Bottom of the lowest band, from local energies, in a body-centred tetragonal lattice with space group I4̄

A particle in the infinite continuum has H = −∇² + V, where

V = −3 C₁ + 2.5 C₂
C₁ = cos x cos z + cos y cos z
C₂ = cos(2x + y) sin z − cos(x − 2y) sin z

The coordinates are the phases bᵢ·r of the conventional cell's reciprocal basis, so ∇² = ∂x² + ∂y² + 0.75∂z², with energies in units of ħ²b₁²/2m. Reciprocal vectors G = (h, j, l) have integer entries with h + j + l even, and |G|² = h² + j² + 0.75l². Bound the least energy E₀, which is measured from V's mean.

Bounds are rounded outwards (lower ones down, upper ones up). Percentages come from the printed numbers.

Term by term V ≥ −(3×2 + 2.5×2) = −11, and subdividing the cell proves V ≥ v = −6.22. To improve on E₀ ≥ −6.22, write H = (∇ + ∇S)†·(∇ + ∇S) + ε, with S real and periodic. Here ε = V + ∇²S − |∇S|² is the local energy of exp(−S). The first term is nonnegative and annihilates exp(−S), so min ε ≤ E₀ ≤ max ε (Barta).

Build S from C₁ and C₂. Each symmetrized wave C below has −∇²C = tC, so its coefficient in ∇Cᵢ·∇Cⱼ is that in CᵢCⱼ times (tᵢ + tⱼ − t)/2.

wave | t | size at most
C₁ | 1.75 | 2
C₂ | 5.75 | 2
C₃ = cos x cos y | 2 | 1
C₄ = cos 2z | 3 | 1
C₅ = cos 2x + cos 2y | 4 | 2
C₆ = cos x cos y cos 2z | 5 | 1
C₇ = sin x sin y sin 2z | 5 | 1
C₈ = cos 2x cos 2z + cos 2y cos 2z | 7 | 2
C₉ = cos 2x sin 2z − cos 2y sin 2z | 7 | 2
C₁₀ = cos(3x − y) + cos(x + 3y) | 10 | 2
C₁₁ = sin 2x sin 2y sin 2z | 11 | 1
C₁₂ = cos(3x + y) sin 2z − cos(x − 3y) sin 2z | 13 | 2
C₁₃ = cos(3x − y) cos 2z + cos(x + 3y) cos 2z | 13 | 2
C₁₄ = cos(4x + 2y) + cos(2x − 4y) | 20 | 2
C₁₅ = cos(4x + 2y) cos 2z + cos(2x − 4y) cos 2z | 23 | 2

C₁² = 1/2 + C₃ + (1/2) C₄ + (1/4) C₅ + C₆ + (1/4) C₈, so |∇C₁|² = 7/8 + (3/4) C₃ + (1/8) C₄ − (1/16) C₅ − (3/4) C₆ − (7/16) C₈
C₁C₂ = −(1/2) C₇ + (1/4) C₉ − (1/2) C₁₁ + (1/4) C₁₂, so ∇C₁·∇C₂ = −(5/8) C₇ + (1/16) C₉ + (7/8) C₁₁ − (11/16) C₁₂
C₂² = 1/2 − (1/2) C₄ − (1/2) C₁₀ + (1/2) C₁₃ + (1/4) C₁₄ − (1/4) C₁₅, so |∇C₂|² = 23/8 − (17/8) C₄ − (3/8) C₁₀ − (3/8) C₁₃ − (17/16) C₁₄ + (23/16) C₁₅

For S = s₁C₁ + s₂C₂, ε has mean −0.875 s₁² − 2.875 s₂², and its terms include C₁ times −3 − 1.75 s₁ and C₂ times 2.5 − 5.75 s₂.

The coefficients −12/7 and 10/23 would make ∇²S cancel V. Tuned for a term-by-term estimate, S = −0.14 C₁ + 0.43 C₂ gives
ε = −0.5487375 − 2.755 C₁ + 0.0275 C₂ − 0.0147 C₃ + 0.3904625 C₄ + 0.001225 C₅ + 0.0147 C₆ − 0.07525 C₇ + 0.008575 C₈ + 0.007525 C₉ + 0.0693375 C₁₀ + 0.10535 C₁₁ − 0.082775 C₁₂ + 0.0693375 C₁₃ + 0.19645625 C₁₄ − 0.26579375 C₁₅.
The waves add up to at most 7.568 in size, so E₀ ≥ −8.12, which is no better than v.

Tuned for the true minimum, S = −0.83 C₁ + 0.26 C₂ gives
ε = −0.7971375 − 1.5475 C₁ + 1.005 C₂ − 0.516675 C₃ + 0.0575375 C₄ + 0.04305625 C₅ + 0.516675 C₆ − 0.26975 C₇ + 0.30139375 C₈ + 0.026975 C₉ + 0.02535 C₁₀ + 0.37765 C₁₁ − 0.296725 C₁₂ + 0.02535 C₁₃ + 0.071825 C₁₄ − 0.097175 C₁₅.
At (0, 0, 0), ε ≈ −3.10, and subdivision proves −3.26 ≤ ε ≤ 3.1 everywhere.

Since min ε is concave in S, it can be maximized numerically, and then proved by subdivision. The listed waves join S in order of their terms' sizes in the last ε above. The shortfall is measured from the upper end of −2.611 ≤ E₀ ≤ −2.610, which Ritz's method and a Schur complement give in 448 fully symmetric functions (the ground state is positive, so it has that symmetry).

waves in S | rounded coefficients of C₁, C₂ | E₀ ≥ | relative shortfall | time
C₁ and C₂ | −0.83, 0.26 | −3.25 | 25% | 0.4 s
+ C₈, C₁₂ | −0.95, 0.28 | −3.14 | 20% | 1.2 s
+ C₃, C₆, C₁₁ | −1.00, 0.34 | −2.95 | 13% | 3.2 s
+ C₄, C₅, C₇, C₉, C₁₀, C₁₃, C₁₄, C₁₅ | −1.1, 0.32 | −2.80 | 7.3% | 1.1 s
+ 15 more from the previous row's ε | −1.2, 0.33 | −2.73 | 4.6% | 1.6 s

Second-order perturbation theory gives −3²×(1/2)/1.75 − 2.5²×(1/2)/5.75 ≈ −3.115, which is provably too low, by about 19% of |E₀|.

Scale V by λ, and compare the first row's bound and relative shortfall with those of the Schur complement on the 12 functions of least t, which lowers λV among the rest to a floor proved afresh for each λ. Barta's bounds use the unrounded coefficients.

λ | E₀ at most | floor of λV | rounded coefficients in S | Barta | Schur
0.25 | −0.19684 | −1.56 | −0.34, 0.092 | −0.418 (112%) | −0.19722 (0.19%)
1 | −2.610 | −6.22 | −0.83, 0.26 | −3.25 (25%) | −2.80 (7.3%)
4 | −16.97 | −24.9 | −1.8, 0.68 | −17.91 (5.5%) | −22.9 (35%)
16 | −81.4 | −99.4 | −3.4, 1.8 | −84.1 (3.3%) | −112.8 (39%)

Barta's bound is the higher only at λ = 4 and 16.